The hyperfine ground state of a colour centre with 5 nuclei

A spin 1, S₁, has H = Σ A S₁·I (model values, MHz) with 1 × ¹⁵N (I = 1/2, A = 50), 1 × ¹³C (I = 1/2, A = 2) and 3 × ¹³C (I = 1/2, A = −30). Bound the lowest energy E₀.

Bounds are rounded outwards (lower ones down, upper ones up), term by term in the sums for δ. Errors come from the printed bounds.

E₀ is at least the sum of the minima of H's parts, and for spins a ≤ b a dot product lies between −a(b+1) and ab. Nucleus by nucleus, E₀ ≥ −50×(1/2)×(1 + 1) − 2×(1/2)×(1 + 1) − 3×30×1×(1/2) = −97.

Call the groups' total spins S₂ to S₄. A star of bonds has no sign problem, so by Perron–Frobenius the ground state has each at its largest size, K = 1/2 for S₂, 1/2 for S₃ and 3×1/2 = 3/2 for S₄. Lieb–Mattis gives its total spin, S = |1/2 + 1/2 − 3/2 − 1| = 3/2. The collinear state gives E₀ ≤ −1×(50×1/2 + 2×1/2 + 30×3/2) = −71, and group by group E₀ ≥ −50×(1/2)×(1 + 1) − 2×(1/2)×(1 + 1) − 30×1×(3/2) = −97.

Slice the couplings into nested layers, each with one coupling to a sum of spins S(…):
  48 S₁·S₂ ≥ −48×(1/2)×(1 + 1) = −48
  2 S₁·S(2,3) ≥ −2×1×(1 + 1) = −4
  −30 S₁·S₄ ≥ −30×1×(3/2) = −45
So E₀ ≥ −97.

The negative couplings give at least −45, and the positive ones can be treated another way. Split S₁ into 2 spins 1/2, and minimize each alone. For spin 1/2 and A > 0 the ground state has every group up and the central spin down, mixed with single flip-flops. Its energy is −ΣAK/2 − δ, where the secular equation reads δ = Σ A²K/(2ΣAK + 2δ − A). Here 2ΣAK = 52 and A²K = 50²×1/2 = 1250, 2²×1/2 = 2. The right side falls with δ, so upper and lower bounds alternate, starting from half the largest A:
  δ ≤ 25 gives δ ≥ 1250/52 + 2/100 ≥ 24.03 + 0.02 = 24.05
  δ ≥ 24.05 gives δ ≤ 1250/50.1 + 2/98.1 ≤ 24.96 + 0.03 = 24.99
  δ ≤ 24.99 gives δ ≥ 1250/51.98 + 2/99.98 ≥ 24.047 + 0.02 = 24.067
  δ ≥ 24.067 gives δ ≤ 1250/50.134 + 2/98.134 ≤ 24.934 + 0.021 = 24.955
So E₀ ≥ −45 − 2×(52/4 + 24.955) = −120.91. That does not improve on the layers.

From above, couple spins of sizes a and b to c (a ⊗ b → c), step by step. In a coupled state Sᵢ acts as gᵢS(X) (projection theorem), with g = 1 at first. Joining X to Y adds the energy G times the product S(X)·S(Y), where G = Σ A gᵢgⱼ over the bonds between them:
  Align S(1,4) to 5/2: g = 2/5 for spin 1 and 3/5 for spin 3/2, inner bonds −30×1.5 = −45.
  Align S(2,3) to 1: g = 1/2.
  S(1,4) with S(2,3), 5/2 ⊗ 1 → 3/2: product (3.75 − 8.75 − 2)/2 = −3.5, G = 50×(2/5)×(1/2) + 2×(2/5)×(1/2) = 10.4, energy −36.4.
So E₀ ≤ −45 − 36.4 = −81.4, with S = 3/2.

Diagonalizing 8 states certifies −88.326 ≤ E₀ ≤ −88.325 MHz. Measured from the upper end, and relative to the 17.325 that it gains below the collinear state, the errors are 50% for nuclei, 50% for groups, 50% for layers, 188% for δ and 40% for the coupled state. At total Sᶻ = 3/2, ⟨Sᶻ⟩ ≈ 0.729 for S₁, −0.260 for S₂, −0.300 for S₃ and 1.332 for S₄, which add up to it apart from rounding.